The lowest δ level of NH⁷⁺ at R = 1, by local energies

In atomic units and in the 3D continuum, one electron has h = −∇²/2 − 7/r₁ − 1/r₂, with the two centres fixed 1 apart. Bound its lowest energy E with angular momentum 2 about the axis.

Final and intermediate bounds are rounded outwards (lower ones down, upper ones up), with their coefficients and those of P rounded in the safe direction. Gaps come from the printed bounds.

1. The united atom. Giving the centres 7/8 and 1/8 of the kinetic energy makes h an average of two atoms of charge 8, whose lowest level here has n = 3: E ≥ −8²/18 = −32/9 ≥ −3.55556.

2. Separation. Put ξ = (r₁ + r₂), η = (r₂ − r₁), x = (1 − η)/2 and ψ = ρ²e^(2iφ)·(ξ + c)^σ·e^(βη − pξ)P(x), with σ = 8/(2p) − 3. Then hψ/ψ + 2p²/1² = (GP/P − f)/(2r₁r₂), where y = 1/(ξ + c),
f = σ[2pc + σ + 5 − 2(p(c² − 1) + c(σ + 2))y + (σ − 1)(c² − 1)y²] and GP = x(1 − x)(4(p² − β²)P + 4βP′ − P″) + (1 − 2x)((6β − 6)P − 3P′).
By Barta's inequality, P > 0 and GP ≥ P·max f prove that h, at angular momentum 2, is at least −2p²/R², with R the distance between the centres. P comes from the power series, and a polynomial is nonnegative on [0, 1] if its coefficients' running sums are. Here ρ and φ are cylindrical coordinates.
At p = 1.3, σ = 8/2.6 − 3 ≈ 0.076923, and c = 0.54 gives f ≤ 0.4986 − 0.0308y + 0.0504y² ≤ 0.4999 for 0 < y ≤ 1/1.54.
With β = 0.9, P = 1 − 0.367x + 0.2x² has GP − 0.4999P = 0.0011 + 0.0004633x + 0.08898x² + 0.79584x³ − 0.704x⁴, with running sums 0.0011, 0.0015633, 0.0905433, 0.8863833, 0.1823833.
So E ≥ −2·1.3²/1² = −3.38.
At p = 1.2971, σ = 8/2.5942 − 3 ≈ 0.083802, and c = 0.541 gives f ≤ 0.54365 − 0.03517y + 0.05431y² ≤ 0.54370 for 0 < y ≤ 1/1.541.
With β = 0.8, P = 1 − 0.5813x + 0.2794x² − 0.0611x³ + 0.0219x⁴ has GP − 0.54370P = 0.0002 + 0.00032645x + 0.000289033068x² − 0.000609688052x³ + 0.05061099558x⁴ + 0.11833951212x⁵ − 0.091320232716x⁶, with running sums 0.0002, 0.00052645, 0.000815483068, 0.000205795016, 0.050816790596, 0.169156302716, 0.07783607.
So E ≥ −2·1.2971²/1² ≥ −3.36494.

3. A trial state. Take ρ²e^(2iφ)·e^(−1.27ξ)Y with Y = 1 + 1.1η + 0.6η². The volume element is (ξ² − η²)dξ dη. So for charges Z₁ and Z₂ and a decay rate w in ξ, ⟨h⟩ = 2⟨w²(ξ² − 1) + (1 − η²)Y′²/Y² − R(Z₁ + Z₂)ξ − R(Z₁ − Z₂)η⟩/(R²⟨ξ² − η²⟩), with separate averages over ξ and η. The prefactor is harmonic, so it only changes the weights. The weight (ξ² − 1)²e^(−2.54ξ) on ξ > 1 gives ⟨ξ⟩ ≈ 2.495203 and ⟨ξ²⟩ ≈ 6.894181. Also
Y² = 1 + 2.2η + 2.41η² + 1.32η³ + 0.36η⁴ and (1 − η²)Y′² = 1.21 + 2.64η + 0.23η² − 2.64η³ − 1.44η⁴.
The weight (1 − η²)²Y² has mean 1906/2625 on |η| < 1, and gives ⟨η⟩ = 264/953, ⟨η²⟩ = 6131/31449 and ⟨(1 − η²)Y′²/Y²⟩ = 822/953. So
⟨h⟩ ≈ 2(1.27²·5.894181 + 0.8625393 − 8·2.495203 − 6·0.2770199)/(1²(6.894181 − 0.1949506)), and ⟨h⟩ ≤ −3.35993.

Result: −3.36494 ≤ E ≤ −3.35993. Relative to the trial state's total binding, 3.35993, the gaps are 5.8% (united atom), 0.60% (P of degree 2) and 0.15% (P of degree 4). Numerical separation gives −3.36159 (uncertified), 0.00335 above the lower bound and 0.00166 below the upper. At p = 1.2971, the best functions of ξ and η would have max f ≈ 0.538406 and min GP/P ≈ 0.549575 (uncertified), where the proof has 0.54370 for both.
With the centres' own energy 7, the total lies between 3.63506 and 3.64007, at least 6.35728 above the separated limit −49/18.

Second case. One electron has h = −∇²/2 − 7/r₁ − 1/r₂, with the two centres fixed 2.6 apart.

1. The united atom. As in the last case.

2. Separation. Put ξ = (r₁ + r₂)/2.6, η = (r₂ − r₁)/2.6, x = (1 − η)/2 and ψ = ρ²e^(2iφ)·(ξ + c)^σ·e^(βη − pξ)P(x), with σ = 20.8/(2p) − 3. Then hψ/ψ + 2p²/2.6² = (GP/P − f)/(2r₁r₂), where y = 1/(ξ + c),
f = σ[2pc + σ + 5 − 2(p(c² − 1) + c(σ + 2))y + (σ − 1)(c² − 1)y²] and GP = x(1 − x)(4(p² − β²)P + 4βP′ − P″) + (1 − 2x)((6β − 15.6)P − 3P′).
At p = 3.242, σ = 20.8/6.484 − 3 ≈ 0.20790, and c = 0.73 gives f ≤ 2.0668 − 0.0405y + 0.0770y² ≤ 2.0692 for 0 < y ≤ 1/1.73.
With β = 2.5, P = 1 − 0.89x + 0.79x² has GP − 2.0692P = 0.0008 + 0.057844x + 0.37346816x² + 13.77899008x³ − 13.46338224x⁴, with running sums 0.0008, 0.058644, 0.43211216, 14.21110224, 0.74772.
So E ≥ −2·3.242²/2.6² ≥ −3.10964.
At p = 3.225, σ = 20.8/6.45 − 3 ≈ 0.22481, and c = 0.728 gives f ≤ 2.2302 − 0.0466y + 0.0820y² ≤ 2.2307 for 0 < y ≤ 1/1.728.
With β = 2.5, P = 1 − 0.944x + 0.671x² − 0.204x³ + 0.157x⁴ has GP − 2.2307P = 0.0013 + 0.0026808x + 0.0065403x² − 0.0082997x³ + 2.8355926x⁴ − 0.0980975x⁵ − 2.6065925x⁶, with running sums 0.0013, 0.0039808, 0.0105211, 0.0022214, 2.837814, 2.7397165, 0.133124.
So E ≥ −2·3.225²/2.6² ≥ −3.07711.

3. A trial state. Take ρ²e^(2iφ)·e^(−3.1ξ)Y with Y = 1 + 2.6η + 4η² + 6η³ + 4η⁴. The weight (ξ² − 1)²e^(−6.2ξ) on ξ > 1 gives ⟨ξ⟩ = 72121/46531 and ⟨ξ²⟩ ≈ 2.499957. Also
Y² = 1 + 5.2η + 14.76η² + 32.8η³ + 55.2η⁴ + 68.8η⁵ + 68η⁶ + 48η⁷ + 16η⁸ and (1 − η²)Y′² = 6.76 + 41.6η + 150.84η² + 329.6η³ + 422.4η⁴ + 204.8η⁵ − 324η⁶ − 576η⁷ − 256η⁸.
The weight (1 − η²)²Y² has mean about 3.944258 on |η| < 1, and gives ⟨η⟩ ≈ 0.5886538, ⟨η²⟩ ≈ 0.3982090 and ⟨(1 − η²)Y′²/Y²⟩ ≈ 5.195899. So
⟨h⟩ ≈ 2(3.1²·1.499957 + 5.195899 − 20.8·1.549956 − 15.6·0.5886538)/(2.6²(2.499957 − 0.3982090)), and ⟨h⟩ ≤ −3.07036.

Result: −3.07711 ≤ E ≤ −3.07036. Relative to the trial state's total binding, 3.07036, the gaps are 15.8% (united atom), 1.3% (P of degree 2) and 0.22% (P of degree 4). Numerical separation gives −3.07278 (uncertified). At p = 3.225, the best functions of ξ and η would have max f ≈ 2.22593 and min GP/P ≈ 2.25638 (uncertified), where the proof has 2.2307 for both.
With the centres' own energy 7/2.6, the total lies between −0.38481 and −0.37805, at least 2.33741 above the separated limit −49/18.